A two-dimensional exciton near a dielectric interface in a magnetic field

At the distance d = 1 begins a medium with 3 times the permittivity, so v = 1/r − 0.5/√(r² + 4). In excitonic units the relative motion in the continuum plane has H = −½∇² + V, with V = −v + 0.005r² for equal masses and zero pseudomomentum in a field B = 0.2. Enclose E, the lowest level with angular momentum m = 0.

Bounds are rounded outwards (lower ones down, upper ones up), and coefficients so as to raise the parabola. Gaps and percentages come from the printed numbers.

Near 0, v ≈ 1/r − 0.25, and far out v ≈ 0.5/r + 1/r³. Since V ≥ −1/r, the Coulomb level with no nodes, n = 1/2, gives E ≥ −1²/(2·0.5²) = −2. V is concave in r², so it lies below the parabola −1.119 + 0.3597r² that touches at r = 1.1. Its frequency is ω = √0.7194, so E ≤ −1.119 + ω ≤ −0.27.

The positive function ψ = (r + 4.7)^(−0.423) exp(−1.91r) has
  Hψ/ψ = V − 1.82405 + 1/r − 0.85293/(r + 4.7) − 0.3009645/(r + 4.7)².
Interval arithmetic shows that this exceeds −1.78 everywhere, so by Barta's theorem E does too.
Some values, each from the unrounded v:
r | r·v | V | parabola | Hψ/ψ
0.02 | 0.995 | −49.8 | −1.12 | −1.77
0.05 | 0.988 | −19.8 | −1.12 | −1.77
0.1 | 0.975 | −9.75 | −1.12 | −1.77
0.3 | 0.926 | −3.09 | −1.09 | −1.76
0.4 | 0.902 | −2.25 | −1.06 | −1.76
0.5 | 0.879 | −1.76 | −1.03 | −1.76
0.8 | 0.814 | −1.01 | −0.889 | −1.75
1 | 0.776 | −0.771 | −0.759 | −1.75
3 | 0.584 | −0.150 | 2.12 | −1.76

Temple's E ≥ ⟨H⟩ − variance/(ρ − ⟨H⟩) needs a floor ρ under all but one level of m = 0. Counting nodes in a staircase below V gives ρ = −0.03. The trial φ = exp(−2r) has Hφ = (−2)exp(−2r) + (V + 1/r)φ, so ⟨H⟩ ≈ 2.0000 − 3.7598 + 0.0019 = −1.7579, the first term being kinetic, with variance 8.90e-5. Subtracting 8.90e-5/1.73 gives E ≥ −1.758.

Lehmann's and Ritz's bounds from (1 + (α − 2)r)exp(−αr), with a geometric sequence of α chosen afresh in each row. The moments (uncertified) are Ritz's, and the variance is that of the mixture with the highest Temple bound. Gaps are relative to the last ⟨v⟩.
functions | first α | ratio | ⟨r⟩ | ⟨v⟩ | variance | lower | upper | gap/⟨v⟩ | seconds, given the α
1 | 2 | – | 0.500 | 3.76 | 8.9e-5 | −1.757990 | −1.757938 | 1.4e-5 | 0.01
2 | 1.7 | 1.2 | 0.503 | 3.75 | 3.5e-6 | −1.7579753 | −1.7579739 | 3.7e-7 | 0.02

So −1.7579753 ≤ E ≤ −1.7579739. Half of the variance comes from r < 1.2 with one function, and from r < 2.5 with 2. Relative to ⟨v⟩, the earlier lower bounds fall short of the best upper one by 6.5% (Coulomb) and 0.59% (Barta).

Varying B:
B | parabola | lower | upper
0.07 | −0.276 | −1.7597 | −1.7596
0.14 | −0.273 | −1.7590 | −1.7589
0.2 | −0.27 | −1.7580 | −1.7579
0.28 | −0.265 | −1.7562 | −1.7561
0.56 | −0.237 | −1.7452 | −1.7451